Two-electron density-matrix bounds for cyclobutanone (C₄H₆O) with C1–C2 and C1–C4 at 2.1 Å, (10e, 10o)

The model geometry is C2v, with these bond lengths in Å: C1–O 1.20; C1–C2, C1–C4 1.51; C2–C3, C3–C4 1.54; C2–H1, C2–H2, C4–H5, C4–H6 1.09; C3–H3, C3–H4 1.09. Angles: C4–C3–C2 90°, H3–C3–C2 114°, H1–C2–C3 116°. Dihedrals: H1–C2–C3–C4 116°, C4–C3–C2–C1 0°, O–C1–C2–C3 180°, H3–C3–C2–C1 about 116°. From there C1–C2 and C1–C4 are set to 2.1 Å, with the other exactly given coordinates fixed. H is the Coulomb Hamiltonian of 10 electrons in the 10 natural orbitals of a ¹A₁ CASSCF/6-31G solution, with 14 inner orbitals (8 a₁, 1 a₂, 2 b₁, 3 b₂) kept full. This finite model is defined by its integrals in double precision, and its lower bounds say nothing about the continuum.

Orbitals (C2v labels; main atomic weights):
1 (a₁): σ(C2–C3, C3–C4); C2/C4 2p 40%, C3 2p 36%
2 (b₂): σ(C2–C3, C3–C4); C3 2p 51%, C2/C4 2p 38%
3 (a₁): σ(C1–C2, C1–C4); C1 2s 40%, C2/C4 2p 32%
4 (b₁): π(C1–O); O 2p 65%, C1 2p 35%
5 (b₂): σ(C1–C2, C1–C4); C2/C4 2p 50%, C1 2p 34%
6 (a₁): σ*(C1–C2, C1–C4); C2/C4 2p 56%, C1 2s 25%
7 (b₂): σ*(C1–C2, C1–C4); C1 2p 50%, C2/C4 2p 30%
8 (b₁): π*(C1–O); C1 2p 64%, O 2p 34%
9 (b₂): σ*(C2–C3, C3–C4); C3 2p 46%, C2/C4 2p 40%
10 (a₁): σ*(C2–C3, C3–C4); C2/C4 2p 33%, C3 2p 27%, C3 2s 24%

The determinant Φ with occupations |2222200000⟩ lies at −229.4912 hartree. E is H's lowest singlet eigenvalue, in millihartree (mEh) from there, and −E will be called the correlation energy. How closely does each positivity condition bound E, and what does it forbid?

Energy bounds are rounded outwards (lower ones down, upper ones up). The gaps and percentages that follow come from the printed numbers, and are rounded down where marked ≥.

⟨H⟩ is linear in the one- and two-electron density matrices (the moments), so its minimum under conditions that every state obeys is a lower bound, here certified in interval arithmetic. The minimizing moments are called the optimum. With annihilators a, occupations n = a†a and their total N, ⟨B†B⟩ ≥ 0 for any linear combination B of monomials aa (D), a†a† (Q) or a†a (G). For aaa (T1) or a†aa (T2), the three-electron terms cancel in ⟨B†B + BB†⟩ ≥ 0. The moments are spin-invariant, and obey the sum rules ⟨X(N − 10)⟩ = ⟨XS_z⟩ = 0 for X = 1 or a†a. So the 10 electrons form 15 singlet and 30 triplet pairs, as do the 10 holes. The 806 distinct moments fill blocks of these sizes.
operators | A₁ | A₂ | B₁ | B₂
D, Q, spin 0 | 23 | 8 | 8 | 16
D, Q, spin 1 | 13 | 8 | 8 | 16
G, spin 0 | 36 | 16 | 16 | 32
G, spin 1 | 36 | 16 | 16 | 32
T1, spin 1/2 | 100 | 64 | 66 | 100
T1, spin 3/2 | 32 | 32 | 24 | 32
T2, spin 1/2 | 304 | 192 | 200 | 304
T2, spin 3/2 | 132 | 96 | 90 | 132

H couples Φ by V = 74 mEh to a function with occupations |2222020000⟩ that lies Δ = 268 above it, so those two alone reach about Δ/2 − √(V² + Δ²/4) = −19. Full CI (5,068 ¹A₁ functions) gives a state Ψ with the leading weights |2222200000⟩ 0.818, |2222020000⟩ 0.038, |2212111000⟩ 0.038, |2220200200⟩ 0.033, |2222002000⟩ 0.020, |2202220000⟩ 0.0075 and occupations 1.980, 1.971, 1.925, 1.915, 1.820, 0.157, 0.100, 0.087, 0.025, 0.021. Ψ proves E ≤ −173.088 and is numerically exact, so a lower bound's gap to that is its own slack. Among cheaper upper bounds, CISD (111 functions) gives −153.3, CISDT (555 functions) gives −155.3 and CISDTQ (1,745 functions) gives −172.04.

In the ladder, Pauli caps each spin orbital at one electron. An eigenvalue is the least value of a condition's mean square over B with coefficients of norm 1, and the last column has those below −10⁻⁵ of the next two conditions, at each optimum.
conditions | E ≥ | gap | gap over −E | seconds | eigenvalues
D | −6818 | 6644.912 | 3839% | 0.2 | Q −4.0, G −20
D+Pauli | −5300 | 5126.912 | 2962% | 0.2 | Q −1.0, G −7.2
DQ | −2864 | 2690.912 | 1555% | 0.2 | G −3.9, T1 −0.50
DG | −207.8 | 34.712 | 20% | 0.3 | Q −0.057, T1 −0.055
DQG | −197.4 | 24.312 | 14% | 0.3 | T1 −0.019, T2 −0.026
DQG+T1 | −182.90 | 9.812 | 5.7% | 0.9 | T2 −0.0094
DQG+T2 | −174.293 | 1.205 | 0.70% | 12 | T1 −0.00005
DQG+T1+T2 | −174.289 | 1.201 | 0.69% | 9.2 | –

D alone lets orbital 4 [π(C1–O)] hold 4.93 electrons, and Pauli closes 23% of the D gap.

The D+Pauli optimum violates Q, for example on orbital 1 [σ(C2–C3, C3–C4)]. For B = a†₁↑a†₁↓, B†B = (1−n₁↑)(1−n₁↓) = 1 − n₁↑ − n₁↓ + n₁↑n₁↓ has the mean 0.004 in Ψ, but −0.965 in that optimum. In all, Q closes 48% of the D+Pauli gap. Imposing this inequality alone gives E ≥ −4972, or 13% of the gain from Q.

The DQ optimum violates G, for example on orbitals 1 [σ(C2–C3, C3–C4)], 4 [π(C1–O)], 8 [π*(C1–O)] and 10 [σ*(C2–C3, C3–C4)]. Take B₁ = a†₁↑a₄↓ and B₂ = a†₁₀↑a₈↓.
rounded mean of | Ψ | DQ
B₁†B₁ = (1−n₁↑)n₄↓ = n₄↓ − n₁↑n₄↓ | 0.010 | 0.194
B₂†B₂ = n₈↓(1−n₁₀↑) = n₈↓ − n₈↓n₁₀↑ | 0.043 | 0.161
B₁†B₂ = a†₄↓a₁↑a†₁₀↑a₈↓ = a†₄↓a†₁₀↑a₈↓a₁↑ | −0.001 | 1.036
In the last column the cross term's size exceeds the Cauchy–Schwarz limit √(0.194×0.161) = 0.177. For B = B₁ − B₂, ⟨B†B⟩ = 0.194 + 0.161 − 2×1.036 = −1.717, against 0.055 in Ψ. In all, G closes 99.1% of the DQ gap. Imposing this 2×2 block alone gives E ≥ −2849, or 0.6% of the gain from G. All of G on these 4 orbitals gives E ≥ −2767, or 3.6% of that gain.

The DG optimum violates Q, for example on orbitals 4 [π(C1–O)] and 8 [π*(C1–O)]. For B = a†₄↑a†₈↓, B†B = (1−n₄↑)(1−n₈↓) = 1 − n₄↑ − n₈↓ + n₄↑n₈↓ has the mean 0.002 in Ψ, but −0.010 in that optimum. In all, Q closes 30% of the DG gap. Imposing this inequality alone gives E ≥ −206.2, or 15% of the gain from Q. All of Q on these 2 orbitals gives E ≥ −205.3, or 24% of that gain.

The DQG optimum violates T1, for example on orbitals 4 [π(C1–O)], 7 [σ*(C1–C2, C1–C4)] and 8 [π*(C1–O)]. For B = a₈↑a₇↓a₄↑ (braces are anticommutators), {B†, B} = n₄↑n₇↓n₈↑ + (1−n₄↑)(1−n₇↓)(1−n₈↑) = 1 − n₄↑ − n₇↓ − n₈↑ + n₄↑n₇↓ + n₄↑n₈↑ + n₇↓n₈↑ has the mean 0.002 in Ψ, but −0.007 in that optimum. In all, T1 closes 60% of the DQG gap. Imposing this inequality alone gives E ≥ −197.1, or 2.1% of the gain from T1. All of T1 on these 3 orbitals gives E ≥ −196.9, or 3.4% of that gain.

The DQG optimum violates T2, for example on orbitals 3 [σ(C1–C2, C1–C4)], 4 [π(C1–O)] and 6 [σ*(C1–C2, C1–C4)]. For B = a†₄↓a₆↑a₃↑, {B†, B} = n₃↑(1−n₄↓)n₆↑ + (1−n₃↑)n₄↓(1−n₆↑) = n₄↓ − n₃↑n₄↓ + n₃↑n₆↑ − n₄↓n₆↑ has the mean 0.011 in Ψ, but −0.008 in that optimum. In all, T2 closes 95% of the DQG gap. Imposing this inequality alone gives E ≥ −197.2, or 0.9% of the gain from T2. All of T2 on these 3 orbitals gives E ≥ −196.8, or 2.6% of that gain.

The DQG+T1 optimum violates T2, for example on orbitals 3 [σ(C1–C2, C1–C4)], 4 [π(C1–O)], 6 [σ*(C1–C2, C1–C4)] and 8 [π*(C1–O)]. Take B₁ = a†₃↓a₆↑a₄↑ and B₂ = a†₄↓a₈↑a₄↑.
rounded mean of | Ψ | DQG+T1
{B₁†, B₁} = (1−n₃↓)n₄↑n₆↑ + n₃↓(1−n₄↑)(1−n₆↑) = n₃↓ − n₃↓n₄↑ − n₃↓n₆↑ + n₄↑n₆↑ | 0.0522 | 0.0454
{B₂†, B₂} = n₄↑(1−n₄↓)n₈↑ + (1−n₄↑)n₄↓(1−n₈↑) | 0.0038 | 0.0045
{B₁†, B₂} = −[n₄↑ + (1−n₄↑)]a†₄↓a†₆↑a₈↑a₃↓ = −a†₄↓a†₆↑a₈↑a₃↓ | 0.0122 | 0.0163
In the last column the cross term's size exceeds the Cauchy–Schwarz limit √(0.0454×0.0045) = 0.0143. For B = B₁ − 3B₂, ⟨B†B + BB†⟩ = 0.0454 + 9×0.0045 − 6×0.0163 = −0.0119, against 0.0132 in Ψ. In all, T2 closes 88% of the DQG+T1 gap. Imposing this 2×2 block alone gives E ≥ −182.83, or 0.8% of the gain from T2. All of T2 on these 4 orbitals gives E ≥ −182.32, or 6.7% of that gain.

The optima's moments, here and above, are uncertified. In this selection, n with no arrow counts both spins, and S is an orbital's spin.
rounded mean of | Ψ | DQG+T1+T2 | DQG+T1 | DQG | DQ
n₁ | 1.980 | 1.979 | 1.977 | 1.975 | 1.000
n₂ | 1.971 | 1.970 | 1.962 | 1.962 | 1.000
n₃ | 1.925 | 1.923 | 1.924 | 1.913 | 1.000
n₄ | 1.915 | 1.914 | 1.910 | 1.905 | 1.000
n₅ | 1.820 | 1.817 | 1.802 | 1.783 | 1.000
n₆ | 0.157 | 0.159 | 0.170 | 0.182 | 1.000
n₇ | 0.100 | 0.102 | 0.106 | 0.119 | 1.000
n₈ | 0.087 | 0.088 | 0.096 | 0.101 | 1.000
n₉ | 0.025 | 0.026 | 0.029 | 0.033 | 1.000
n₁₀ | 0.021 | 0.021 | 0.023 | 0.025 | 1.000
a†₈↑a†₈↓a₄↓a₄↑ | −0.192 | −0.192 | −0.195 | −0.197 | 0.000
a†₆↑a†₆↓a₅↓a₅↑ | −0.189 | −0.187 | −0.189 | −0.192 | −0.326
a†₇↑a†₇↓a₅↓a₅↑ | −0.142 | −0.143 | −0.148 | −0.159 | 0.205
S₆·S₇ | −0.027 | −0.027 | −0.025 | −0.030 | 0.420
S₃·S₅ | −0.027 | −0.027 | −0.025 | −0.028 | 0.126

So −174.289 ≤ E ≤ −173.088. CISD provably holds at least 153.3/197.4 ≥ 77.6% of the correlation energy by DQG, and 153.3/174.289 ≥ 87.9% by DQG+T1+T2.